Nine pairs in 14 uncorrelated levels, with constant pairing

A grain has 14 twofold levels at ε₁, …, ε₁₄ = 0, 1.3, 1.9, 2.1, 2.5, 3.4, 3.8, 5.1, 5.5, 5.8, 6, 8.1, 10.8, 13. With b_i† creating a pair in level i and n_i = b_i†b_i = 0 or 1, H = Σ 2ε_i n_i − Σ G_ij b_i†b_j, where G_ij = 0.3 for all i and j. Bound the lowest energy E of 18 electrons that are all paired (2,002 states).

Bounds are rounded outwards (lower ones down, upper ones up). Gaps come from the printed numbers.

The best single filling of nine levels gives E ≤ 51.2 − 2.7 = 48.5. Second-order perturbation theory lowers that by 0.3²/0.6 + 0.3²/1 + 0.3²/1.4 + 0.3²/1.8 + … (45 terms) ≈ 0.723, to 47.777, which the bounds below show to be over E. ⟨H⟩ is linear in the positive matrix P_ij = ⟨b_i†b_j⟩ of trace 9, and a single pair's energies are ≥ −0.60, 1.95, 3.31, 4.03, 4.79, …, so E ≥ 9·(−0.60) = −5.40. Yang's cap of 9·6/14 = 27/7 on P's eigenvalues gives E ≥ (27/7)·(−0.60) + (27/7)·1.95 + (9/7)·3.31 ≥ 9.46.

Projected BCS gives E ≤ 46.998 and diagonalization gives E ≤ 46.944, a gain of 1.556 on the single filling, and gaps are shares of that. Minimizing ⟨H⟩ under more and more conditions that every state obeys (⪰ 0 marks a Gram matrix) gives lower bounds:
(1) P ⪰ 0, ⟨n_i⟩ ≤ 1 and Σ⟨n_i⟩ = 9 (105 moments, 40 ms): E ≥ 21.149, gap 1658%. This optimum has |P(1,2)| = 1.00, above √((1 − ⟨n₁⟩)(1 − ⟨n₂⟩)) = √((1 − 1.00)(1 − 1.00)), which (2) forbids.
(2) Holes, ⟨b_i b_j†⟩ ⪰ 0 (105 moments, 50 ms): E ≥ 46.126, gap 53%.
(3) Positive density matrices for all 91 sets of two levels (196 moments, 0.3 s): E ≥ 46.126, no gain to these digits.
(4) ⟨n_i n_j⟩ ⪰ 0 and Σ_j ⟨n_i n_j⟩ = 9⟨n_i⟩ (196 moments, 0.3 s): E ≥ 46.892, gap 3.3%.
(5) The 28 matrices ⟨m b_i†b_j + (1 − m) b_j b_i†⟩ ⪰ 0, with m = n_k or 1 − n_k and i, j ≠ k (196 moments, 0.4 s): E ≥ 46.892, no gain to these digits.
(6) Both halves of (5) separately, with Σ_(k≠i,j) ⟨n_k b_i†b_j⟩ = 8 P_ij for i ≠ j (1,288 moments, 2 s): E ≥ 46.901, gap 2.8%.
At (5), dropping (2) gives 46.867, (3) gives 46.226 and (4) gives 46.752.

Some of the moments at some of these optima (uncertified), beside the trial states':
optimum | (1) | (2) | (4) | (6) | projected BCS | diagonalization
⟨n₁⟩ | 1.00 | 0.99 | 0.99 | 0.99 | 0.99 | 0.99
⟨n₆⟩ | 1.00 | 0.94 | 0.96 | 0.96 | 0.96 | 0.96
⟨n₇⟩ | 1.00 | 0.92 | 0.95 | 0.95 | 0.95 | 0.95
⟨n₈⟩ | 0.69 | 0.64 | 0.80 | 0.80 | 0.80 | 0.80
⟨n₉⟩ | 0.47 | 0.50 | 0.64 | 0.64 | 0.63 | 0.63
⟨n₁₀⟩ | 0.36 | 0.50 | 0.39 | 0.39 | 0.39 | 0.39
⟨n₁₁⟩ | 0.31 | 0.50 | 0.28 | 0.29 | 0.30 | 0.29
⟨n₁₂⟩ | 0.10 | 0.10 | 0.05 | 0.05 | 0.04 | 0.04
⟨n₁₃⟩ | 0.04 | 0.02 | 0.01 | 0.01 | 0.01 | 0.01
⟨n₁₄⟩ | 0.03 | 0.01 | 0.01 | 0.01 | 0.01 | 0.01
P(9,1) | 0.68 | 0.08 | 0.05 | 0.05 | 0.05 | 0.05
P(9,8) | 0.57 | 0.43 | 0.19 | 0.20 | 0.23 | 0.23
P(9,10) | 0.41 | 0.50 | 0.37 | 0.36 | 0.32 | 0.34
P(9,11) | 0.38 | 0.50 | 0.31 | 0.31 | 0.30 | 0.30
P(9,14) | 0.11 | 0.07 | 0.05 | 0.04 | 0.05 | 0.04
P's top eigenvalue | 9.00 | 2.47 | 1.79 | 1.79 | 1.78 | 1.77

So E is 46.901 to 46.944, with the lower bound from step (6), whose own certificate isn't printed. Other sectors are bounded by separate runs of step (6) and of the trial states. With levels 9 and 10 blocked by single electrons (energy 5.5 + 5.8) and eight pairs in the rest, the total is 48.653 to 48.658. Breaking that pair changes the energy by 1.709 to 1.757, against 0.3 without interaction. With levels 8 and 10 blocked by single electrons (energy 5.1 + 5.8) and eight pairs in the rest, the total is 48.975 to 48.981. Breaking that pair changes the energy by 2.031 to 2.080, against 0.7 without interaction.